One proton and four neutrons in the 0g9/2 shell with pairing and a quadrupole force: bounds on the lowest I = 25/2, T = 3/2 level

One proton and four neutrons occupy one j = 9/2 orbit, a finite basis of 20 states, as in the simplest model of ⁸⁵Nb on a ⁸⁰Zr core. In MeV,
H = −5 n₀ − 0.88 n₁ − 0.65 n₂ − 0.35 n₃ − 0.02 n₄ + 0.29 n₅ + 0.48 n₆ + 0.48 n₇ + 0.18 n₈ − 0.55 n₉,
where n_J counts the pairs of angular momentum J = 0, …, 9 (isospin 1 for even J, 0 for odd). The pair energies are those of a quadrupole–quadrupole attraction, rounded, with a further 4 MeV of attraction for J = 0. Bound E, the lowest of the four levels with total spin I = 25/2 and isospin T = 3/2.

Bounds are rounded outwards (lower ones down, upper ones up), and the certificate's collected terms down. Gaps and percentages come from the printed numbers.

⟨H⟩ depends only on the mean n_J ≥ 0, so minimizing it under any conditions that every state obeys bounds E from below. There are 5·4/2 = 10 pairs, so E ≥ 10·(−5) = −50. Written as a sum over pairs, T² fixes Y = n₀ + n₂ + n₄ + n₆ + n₈ at T(T + 1)/2 + 3·5·3/8 = 15/2. Likewise I² fixes X = 2 n₁ + 6 n₂ + 12 n₃ + 20 n₄ + 30 n₅ + 42 n₆ + 56 n₇ + 72 n₈ + 90 n₉ at I(I + 1) + 5·3·j(j + 1) = 675/4 + 1485/4 = 540. These sum rules give −16.22, at n₀ = 25/8, n₈ = 35/8 and n₉ = 5/2.

The square of the rank-k multipole operator (k = 2, …, 9) can't be negative. Recoupled into pairs, it is G_k = 5 + 2 Σ R_k(J) n_J ≥ 0, with R_k(J) = −10(−1)^J{9/2 9/2 J; 9/2 9/2 k} (a 6j symbol). The isovector one (k ≥ 1) is G′_k = 15 + 2 (Σ_(J even) − 3 Σ_(J odd)) R_k(J) n_J ≥ 0. The SO(5) quasi-spin Casimir gives n₀ = [(5 − v)(21 − v)/4 + t(t + 1) − 15/4]/10 at seniority v and reduced isospin t. State counting allows (v, t) = (3, 1/2) and (5, 3/2), with n₀ = 3/5 and 0, so n₀ ≤ 3/5.

Of these 18 inequalities the minimum violates five. Each step imposes the violated one that raises the bound most. Only the closest runners-up are named, and bounds come from the unrounded minima.
1. Imposing n₀ ≤ 3/5 gives E ≥ −5.42, at n₀ = 3/5, n₂ ≈ 2.75, n₈ = 228/55 and n₉ = 5/2. In its place, G₃ (which was −4.1) would give −10.60, G₅ (which was −3.1) would give −11.22 and G₇ (which was −1.4) would give −14.23.
2. G₃ = 5 − (6006 n₀ + 4550 n₁ + 2093 n₂ − 555 n₃ − 2429 n₄ − 2709 n₅ − 1120 n₆ + 1568 n₇ + 2940 n₈ − 1764 n₉)/3003 is −0.71 there. Imposing G₃ ≥ 0 gives E ≥ −5.22, at n₀ = 3/5, n₂ ≈ 2.40, n₄ ≈ 0.453, n₈ ≈ 4.05 and n₉ = 5/2.
Now all 18 hold. For a certificate, subtract the conditions with rounded multipliers, collect terms, and give all 10 pairs the lowest coefficient:
H ≥ H − 3.89 (3/5 − n₀) − 0.29 G₃ − 1.43 (Y − 15/2) − 0.0138 (X − 540)
≥ 14.3930 − 1.9600 n₀ − 0.4683 n₁ − 1.9607 n₂ − 0.5692 n₃ − 1.9606 n₄ − 0.3857 n₅ − 1.6378 n₆ − 0.1414 n₇ − 1.9597 n₈ − 1.9624 n₉
≥ 14.3930 − 10·1.9624 ≥ −5.24. The unrounded certificate, which isn't printed, proves the stronger −5.22.
Leaving out one group at a time, the linear program falls to −9.83 without seniority and to −5.42 without the odd-rank G_k, and can spare the G′_k or the even-rank G_k.

Trial states in this sector bound E from above. One of greatest G₂, with n_J ≈ 0.45, 0, 0.68, 0.29, 1.05, 0.20, 1.62, 0.29, 3.70, 1.71, gives E ≤ −2.08. The best I = 25/2, T = 3/2 vector in 12 determinants (7 ms), with n_J ≈ 0.58, 0, 0.57, 0.13, 0.97, 0.28, 1.80, 0.41, 3.58, 1.68, gives E ≤ −2.49. The best vector's excess of 2.75 MeV over −5.24 comes from the certificate's terms (multiplier times value in the unrounded state), led by 1.821·0.410 for n₇ (27%), 0.29·2.44 for G₃ (26%), 0.3246·1.80 for n₆ (21%), 1.5767·0.277 for n₅ (16%) and 1.3932·0.133 for n₃ (7%).

For O of the form a†a†a† (T1) or a†a†a (T2), the three-body terms of O†O + OO† ≥ 0 cancel, which leaves 49 matrix conditions on the n_J, of size ≤ 10. Step 2 violates eight, above all T2 at rank 9/2 and isospin 1/2. That one implies −67 n₀ + 224 n₁ − 31 n₂ + 117 n₃ + 14 n₄ + 70 n₅ + 28 n₆ + 10 n₇ + 23 n₈ − 28 n₉ ≥ 0, where step 2 has −85, and this cut alone gives −4.88. With all 49, a minimum (uncertified) has n_J ≈ 0.60, 0.18, 1.37, 0.00, 1.18, 0.00, 0.48, 0.00, 3.87, 2.32.
conditions | E ≥ | gap | time
sum rules | −16.22 | 251% | <1 ms
linear program | −5.22 | 50% | 2 ms
+ T1 | −5.22 | 50% | 20 ms
+ T2 | −4.42 | 35% | 60 ms
Gaps to the upper bound are shares of the 5.48 MeV spread of the pair energies. So −4.42 ≤ E ≤ −2.49 MeV, with the lower bound from the T2 row, whose own certificate isn't printed.

Nearby spins have these numbers of levels, two lower bounds and upper bound.
I | levels | linear program | + T1, T2 | E ≤
17/2 | 11 | −7.27 | −6.60 | −4.21
19/2 | 9 | −5.93 | −5.20 | −2.55
21/2 | 8 | −6.89 | −6.16 | −4.07
23/2 | 6 | −5.51 | −4.72 | −2.45
25/2 | 4 | −5.22 | −4.42 | −2.49
27/2 | 3 | −2.51 | −1.54 | 0.42
29/2 | 2 | −2.11 | −1.06 | 0.51
31/2 | 1 | −1.68 | −0.45 | 1.44
A further trial vector, of unrestricted spin, puts the lowest T = 3/2 level at or below −8.26. Run on all 17 possible spins, listed or not, the linear program proves that it has I = 9/2, the least bound among the rest being −7.92 at I = 3/2.